An electron in a layer with image forces and an electric field: hypervirial bounds

In effective atomic units, H = −½ d²/dz² + 0.25/z − ½z acts in the 1D continuum region 0 < z < 2, with ψ = 0 on both walls. The 1/z term is the repulsion from an image charge. The electric force is 0.5, towards the right wall. Use moments of the density to locate E, the second level, and its force on the wall at z = R = 2, meaning −∂E/∂R at fixed potential.

Bounds, including intermediate ones, are rounded outwards (lower ones down, upper ones up). Gaps come from the printed numbers.

With z = 2x and e = 8E, u = ψ obeys −u″ + Qu = eu, where Q = 1/x − 8x. Let ∫u² dx = 1 and w = u′(1)². For g(0) = 0, the commutator with g∂ + ∂g gives ⟨Dg⟩ = g(1)w, where Dg = ½g‴ + 2(e − Q)g′ − Q′g. So
  g = x: w = 2e − ⟨1/x⟩ + 24⟨x⟩
  g = x²: w = 4e⟨x⟩ − 3 + 40⟨x²⟩
  g = x³: w = 6e⟨x²⟩ + 3 − 5⟨x⟩ + 56⟨x³⟩
  g = x⁴: w = 8e⟨x³⟩ + 12⟨x⟩ − 7⟨x²⟩ + 72⟨x⁴⟩
  g = x⁵: w = 10e⟨x⁴⟩ + 30⟨x²⟩ − 9⟨x³⟩ + 88⟨x⁵⟩
  g = x⁶: w = 12e⟨x⁵⟩ + 60⟨x³⟩ − 11⟨x⁴⟩ + 104⟨x⁶⟩
  g = x⁷: w = 14e⟨x⁶⟩ + 105⟨x⁴⟩ − 13⟨x⁵⟩ + 120⟨x⁷⟩
  g = x⁸: w = 16e⟨x⁷⟩ + 168⟨x⁵⟩ − 15⟨x⁶⟩ + 136⟨x⁸⟩
If Dg > 0 inside and g(1) ≤ 0, the two sides have opposite signs, so no level has that e. Dg is linear in e, so checking two energies excludes all between. The windows below are placed knowing the levels, from local-energy bounds.

g = −x − 7x² − 4x³ + 165x⁴ − 376x⁵ + 313x⁶ − 90x⁷ has g(1) = 0 and
  x·Dg = e(−2x − 28x² − 24x³ + 1320x⁴ − 3760x⁵ + 3756x⁶ − 1260x⁷) + 1 + 9x + 1976x² − 12715x³ + 21940x⁴ − 1013x⁵ − 31918x⁶ + 32552x⁷ − 10800x⁸.
At e = 16 that is 1 − 23x + 1528x² − 13099x³ + 43060x⁴ − 61173x⁵ + 28178x⁶ + 12392x⁷ − 10800x⁸, which stays above 0.45 on 0 < x < 1, coming closest near x = 0.32.
At e = 22 that is 1 − 35x + 1360x² − 13243x³ + 50980x⁴ − 83733x⁵ + 50714x⁶ + 4832x⁷ − 10800x⁸, which stays above 0.11 on 0 < x < 1, coming closest near x = 0.23.
This excludes 16 ≤ e ≤ 22.

g = −x − 13x² + 6x³ + 110x⁴ + 313x⁵ − 2029x⁶ + 3300x⁷ − 2256x⁸ + 570x⁹ has g(1) = 0 and
  x·Dg = e(−2x − 52x² + 36x³ + 880x⁴ + 3130x⁵ − 24348x⁶ + 46200x⁷ − 36096x⁸ + 10260x⁹) + 1 + 57x + 1266x² + 8100x³ − 124221x⁴ + 376739x⁵ − 394364x⁶ − 33536x⁷ + 386310x⁸ − 306816x⁹ + 86640x¹⁰.
At e = 25 that is 1 + 7x − 34x² + 9000x³ − 102221x⁴ + 454989x⁵ − 1003064x⁶ + 1121464x⁷ − 516090x⁸ − 50316x⁹ + 86640x¹⁰, which stays above 0.24 on 0 < x < 1, coming closest near x = 0.32.
At e = 29 that is 1 − x − 242x² + 9144x³ − 98701x⁴ + 467509x⁵ − 1100456x⁶ + 1306264x⁷ − 660474x⁸ − 9276x⁹ + 86640x¹⁰, which stays above 0.33 on 0 < x < 1, coming closest near x = 0.23.
This excludes 25 ≤ e ≤ 29.

Local-energy bounds show that the second level is the only one between e = 29 and 63, with the next Δ ≈ 49.8 higher. For each degree of g, linear programs extend chains of excluded windows inwards from those two values until the steps become small, each aimed part of the way to the known level and checked exactly. On what is left, any g with g(1) = 1 puts w between the extremes of Dg.
degree | new windows | e ≥ | e ≤ | gap/Δ | w ≥ | w ≤ | seconds
4 | 0 | 29 | 63 | 0.68 | – | – | 0.04
6 | 0 | 29 | 63 | 0.68 | – | – | 0.06
8 | 0 | 29 | 63 | 0.68 | – | – | 0.08
10 | 3 | 33 | 63 | 0.60 | – | – | 0.2
12 | 15 | 35.6 | 38.9 | 0.066 | 76 | 87 | 0.5
14 | 17 | 37.5 | 38.7 | 0.024 | 82.2 | 86.2 | 0.7
16 | 15 | 37.85 | 38.60 | 0.015 | 83.5 | 86.1 | 0.8
The best of these give 4.731 ≤ E ≤ 4.825, and the force w/(2R³) = w/16 lies between 5.21 and 5.39.

The eigenfunction has e ≈ 38.58, ⟨1/x⟩ ≈ 3.053, ⟨x⟩ ≈ 0.4951 and ⟨x²⟩ ≈ 0.3145 (uncertified), so the first relation reads w ≈ 77.16 − 3.05 + 11.88 ≈ 86.0.